Jaynes–Cummings–Hubbard model on the honeycomb lattice with second neighbours at filling 1/2

Each site of the infinite honeycomb lattice with second neighbours (short bonds to first and long bonds to second neighbours) holds any number of photons a, and one two-level atom with lowering operator σ, so that n = a†a + σ†σ counts excitations. A site has 3 short bonds and 6 long bonds.
H = −Σ_short K_ij − ½ Σ_long K_ij + Σ u_i, with K_ij = a_i†a_j + h.c. and u = 10σ†σ − 20(a†σ + σ†a).
Bound e, the lowest energy per site at mean density ⟨n⟩ = 1/2.

Bounds and percentage ranges are rounded outwards (lower ends down, upper ends up). Gaps and other percentages come from the printed numbers.

Anderson's bound writes H as a sum of overlapping cluster Hamiltonians h, each at least its lowest level. A chemical potential handles the density: replacing u by v = u + 17.4n shifts e by 8.7. Each h conserves N = Σ n, so small N can be diagonalized (levels at or near the minimum are rounded down, to certified floors). For the tail of large N, h is bounded by a sum of one-site floors, since ±K_ij ≤ n_i + n_j, and a tangent to the lower polariton, 5 − √(25 + 400n), gives u ≥ −162/23 − (200/23)n.
A short bond has h = −K₁₂ + (1/6)(v₁ + v₂). On |σ, σ⟩, |a, σ⟩, |a, a⟩, |aσ, 0⟩, |a², 0⟩ (symmetrized) it is [137/15, −(10/3)√2, 0, 0, 0; −(10/3)√2, 112/15, −(10/3)√2, −1, 0; 0, −(10/3)√2, 5.8, 0, −2; 0, −1, 0, 112/15, −(10/3)√2; 0, 0, −2, −(10/3)√2, 5.8]. For N = 0…4 the lowest levels are 0, −0.3568, −0.346, 0.089, 0.744. For whole n the floor is (311/690)n − 27/23 ≥ 0.44n − 27/23 on each end, so h ≥ 0.44N − 54/23, which is at least −0.1479 from N = 5 on.
A long bond has 1/2 times the h of a short bond.
So e ≥ −8.7 + 3/2 × (−0.3568) + 3 × (−0.1784) ≥ −9.771.

Trial states bound e from above. The best Gutzwiller product of one-site states that was found has probabilities P(0), P(1), … ≈ 0.549, 0.404, 0.045, 0.002, <0.001, … with |⟨a⟩| = 0.58 and |⟨σ⟩| = 0.34. From its unrounded amplitudes, on-site energy −7.369 and hopping −1.984 give e ≤ −9.353. Products of clusters of 2 sites, holding 1/3 of the short bonds, give −9.355. Those of 3 sites, holding 4/9 of the short bonds and 1/9 of the long bonds, give −9.357.

In the table, a cluster's bonds first have equal weights within a class, each with its share of its ends. Then each u, n and bond gets its own weight. The chemical potential is optimized for every entry. Sectors up to the listed N are certified one by one, on symmetric states, which hold the lowest level by Perron–Frobenius. A 4-clique is four mutually bonded sites. Gaps from the reweighted bounds to −9.357 are relative to T = 1.98, the size of the hopping energy in the cluster product.
clusters | sites | N ≤ | states in the largest sector | e ≥ (equal) | e ≥ (reweighted) | gap | seconds
bonds | 2, 2 | 18 | 37 | −9.771 | −9.771 | 21% | 0.2
pairs of adjacent bonds of one class | 3, 3 | 8 | 137 | −9.563 | −9.562 | 10% | 0.4
triangles | 3, 3, 3 | 8 | 137 | −9.557 | −9.555 | 10% | 0.5
4-cliques | 4 | 10 | 559 | −9.542 | −9.542 | 9.3% | 0.3

For the 4-cliques, leaving the weights of n or of u unoptimized gives −9.542 or −9.542. With all weights free, also making equivalent sites agree on every P(n) up to n = 4 adds nothing visible. At the reweighted optimum (−9.542) the 4-site cluster has N = 2, and P(n) ≈ 0.527, 0.445, 0.028, <0.001, … on a site of degree 3, against 0.548, 0.406, 0.044, 0.002, <0.001, … in the cluster product. Thus −9.542 ≤ e ≤ −9.357, and the Gutzwiller bound is too high by 0.20% to 9.6% of T.

With the hopping scaled by s, using reweighted 4-cliques:
s | e ≥ | Gutzwiller e ≤
1/4 | −8.164 | −8.082
1/2 | −8.585 | −8.443
3/4 | −9.049 | −8.874
5/4 | −10.056 | −9.862
3/2 | −10.587 | −10.395
2 | −11.691 | −11.508
As e is concave in s, the true hopping energy at s = 1 is at least (−11.691 + 9.357)/1 = −2.334 and at most (−9.357 + 8.164)/0.75 < −1.590.